28 free fermions in a polyomino of 13 squares

· A B ·
C D E F
G H I J
K L M ·

A to M are unit squares. Spinless fermions fill the lowest 28 levels λₙ of the continuum −∇² in their union, which has hard walls. Bound each level and the total energy. Which level is sin πx sin πy?

Bounds are rounded outwards (lower ones down, upper ones up). Gaps and percentages come from the printed bounds.

With area 13, the Li–Yau bound on the sum is 2π×28²/13 ≥ 378.9. Cutting the region into rectangles, and freeing each side that isn't entirely wall, lowers every level. A rectangle's levels are π² times the sum of (half-waves/length)² along x and y:

piece | size | hard on | levels/π²
AB | 2×1 | left, right, top | (1/2)² + (1/2)² = 1/2; 1 + (1/2)² = 5/4; (1/2)² + (3/2)² = 5/2; (3/2)² + (1/2)² = 5/2; too high: 1 + (3/2)² = 13/4
CDEGHIKLM | 3×3 | left, bottom | (1/6)² + (1/6)² = 1/18; (1/6)² + (1/2)² = 5/18; (1/2)² + (1/6)² = 5/18; (1/2)² + (1/2)² = 1/2; (1/6)² + (5/6)² = 13/18; (5/6)² + (1/6)² = 13/18; (1/2)² + (5/6)² = 17/18; (5/6)² + (1/2)² = 17/18; (1/6)² + (7/6)² = 25/18; (5/6)² + (5/6)² = 25/18; (7/6)² + (1/6)² = 25/18; (1/2)² + (7/6)² = 29/18; (7/6)² + (1/2)² = 29/18; (5/6)² + (7/6)² = 37/18; (7/6)² + (5/6)² = 37/18; (1/6)² + (3/2)² = 41/18; (3/2)² + (1/6)² = 41/18; (1/2)² + (3/2)² = 5/2; (3/2)² + (1/2)² = 5/2; (7/6)² + (7/6)² = 49/18; too high: (5/6)² + (3/2)² = 53/18
FJ | 1×2 | right, bottom, top | (1/2)² + (1/2)² = 1/2; (1/2)² + 1 = 5/4; (1/2)² + (3/2)² = 5/2; (3/2)² + (1/2)² = 5/2; too high: (3/2)² + 1 = 13/4

Hard partitions raise every level:

piece | size | levels/π²
AB | 2×1 | (1/2)² + 1 = 5/4; 1 + 1 = 2; (3/2)² + 1 = 13/4; too high: (1/2)² + 2² = 17/4
CDEGHIKLM | 3×3 | (1/3)² + (1/3)² = 2/9; (1/3)² + (2/3)² = 5/9; (2/3)² + (1/3)² = 5/9; (2/3)² + (2/3)² = 8/9; (1/3)² + 1 = 10/9; 1 + (1/3)² = 10/9; (2/3)² + 1 = 13/9; 1 + (2/3)² = 13/9; (1/3)² + (4/3)² = 17/9; (4/3)² + (1/3)² = 17/9; 1 + 1 = 2; (2/3)² + (4/3)² = 20/9; (4/3)² + (2/3)² = 20/9; 1 + (4/3)² = 25/9; (4/3)² + 1 = 25/9; (1/3)² + (5/3)² = 26/9; (5/3)² + (1/3)² = 26/9; (2/3)² + (5/3)² = 29/9; (5/3)² + (2/3)² = 29/9; (4/3)² + (4/3)² = 32/9; 1 + (5/3)² = 34/9; (5/3)² + 1 = 34/9; too high: (1/3)² + 2² = 37/9
FJ | 1×2 | 1 + (1/2)² = 5/4; 1 + 1 = 2; 1 + (3/2)² = 13/4; too high: 2² + (1/2)² = 17/4

Crouzeix–Raviart levels μₙ on triangles of diameter at most h give 1/λₙ ≤ 1/μₙ + (0.1893h)² (Liu). This proves λ₃₁ ≥ 37.1, which lets the Lehmann–Goerisch method turn 30 piecewise polynomial Ritz functions into lower bounds. Level by level, there are four lower bounds and two upper ones:

n | ≥ cut | ≥ enclosing 4×4 box | ≥ Liu | ≥ Lehmann | ≤ Ritz | ≤ partitioned
1 | 0.54 | 1.23 | 1.64 | 1.65222 | 1.65223 | 2.20
2 | 2.74 | 3.08 | 3.66 | 3.67337 | 3.67338 | 5.49
3 | 2.74 | 3.08 | 4.44 | 4.46834 | 4.46835 | 5.49
4 | 4.93 | 4.93 | 6.47 | 6.49571 | 6.49572 | 8.78
5 | 4.93 | 6.16 | 6.75 | 6.78279 | 6.78281 | 10.97
6 | 4.93 | 6.16 | 8.80 | 8.85549 | 8.85551 | 10.97
7 | 7.12 | 8.01 | 10.62 | 10.68113 | 10.68115 | 12.34
8 | 7.12 | 8.01 | 10.71 | 10.79243 | 10.79246 | 12.34
9 | 9.32 | 10.48 | 11.16 | 11.22145 | 11.22146 | 14.26
10 | 9.32 | 10.48 | 13.88 | 13.95704 | 13.95706 | 14.26
11 | 12.33 | 11.10 | 14.67 | 14.77295 | 14.77297 | 18.65
12 | 12.33 | 12.33 | 15.20 | 15.29988 | 15.29990 | 18.65
13 | 13.70 | 12.33 | 16.73 | 16.89991 | 16.89995 | 19.74
14 | 13.70 | 15.42 | 17.00 | 17.13893 | 17.13895 | 19.74
15 | 13.70 | 15.42 | 19.60 | 19.73920 | 19.73921 | 19.74
16 | 15.90 | 16.03 | 19.99 | 20.19115 | 20.19122 | 21.94
17 | 15.90 | 16.03 | 20.75 | 20.93721 | 20.93725 | 21.94
18 | 20.28 | 17.88 | 22.70 | 22.96167 | 22.96177 | 27.42
19 | 20.28 | 17.88 | 23.87 | 24.17062 | 24.17074 | 27.42
20 | 22.48 | 19.73 | 23.91 | 24.19198 | 24.19206 | 28.52
21 | 22.48 | 20.97 | 24.85 | 25.09237 | 25.09256 | 28.52
22 | 24.67 | 20.97 | 26.81 | 27.09911 | 27.09950 | 31.81
23 | 24.67 | 22.82 | 28.26 | 28.57620 | 28.57669 | 31.81
24 | 24.67 | 22.82 | 28.70 | 29.03706 | 29.03760 | 32.08
25 | 24.67 | 24.67 | 29.01 | 29.43860 | 29.43911 | 32.08
26 | 24.67 | 24.67 | 30.93 | 31.36104 | 31.36179 | 35.10
27 | 24.67 | 25.29 | 31.86 | 32.30776 | 32.30917 | 37.29
28 | 26.86 | 25.29 | 32.83 | 33.29483 | 33.29702 | 37.29

Below, bracketing sums the cut and partitioned columns, and the finer Liu row and the last row sum theirs. The other rows are separate runs. Rows with a polynomial degree use Lehmann–Goerisch and Ritz, on meshes that are plain or graded towards the re-entrant corners. Liu's totals are compared with the last upper bound.

method | size | total ≥ | total ≤ | gap/upper | time
bracketing | 3 and 3 pieces | 411 | 587 | 30% | –
Liu, h = 0.35 | 592 edges | 442.0 | – | 14% | 0.1 s
Liu, h = 0.088 | 9856 edges | 505.8 | – | 1.0% | 2.1 s
degree 2 | 177 functions | no bound, as Ritz value 30 is 37.96 | 536.1 | – | 20 ms
degree 3 | 421 functions | 504.0 | 512.8 | 1.7% | 60 ms
degree 3, graded | 727 functions | 506.5 | 512.2 | 1.1% | 0.1 s
degree 5, graded | 2961 functions | 511.0904 | 511.0976 | 0.0014% | 0.4 s

The function sin πx sin πy vanishes on every grid line, so 2π² = 19.739… is an exact level. Only the enclosure of λ₁₅ contains it, so it is that level, and simple. It has 13 nodal domains, where Courant's theorem allows 15.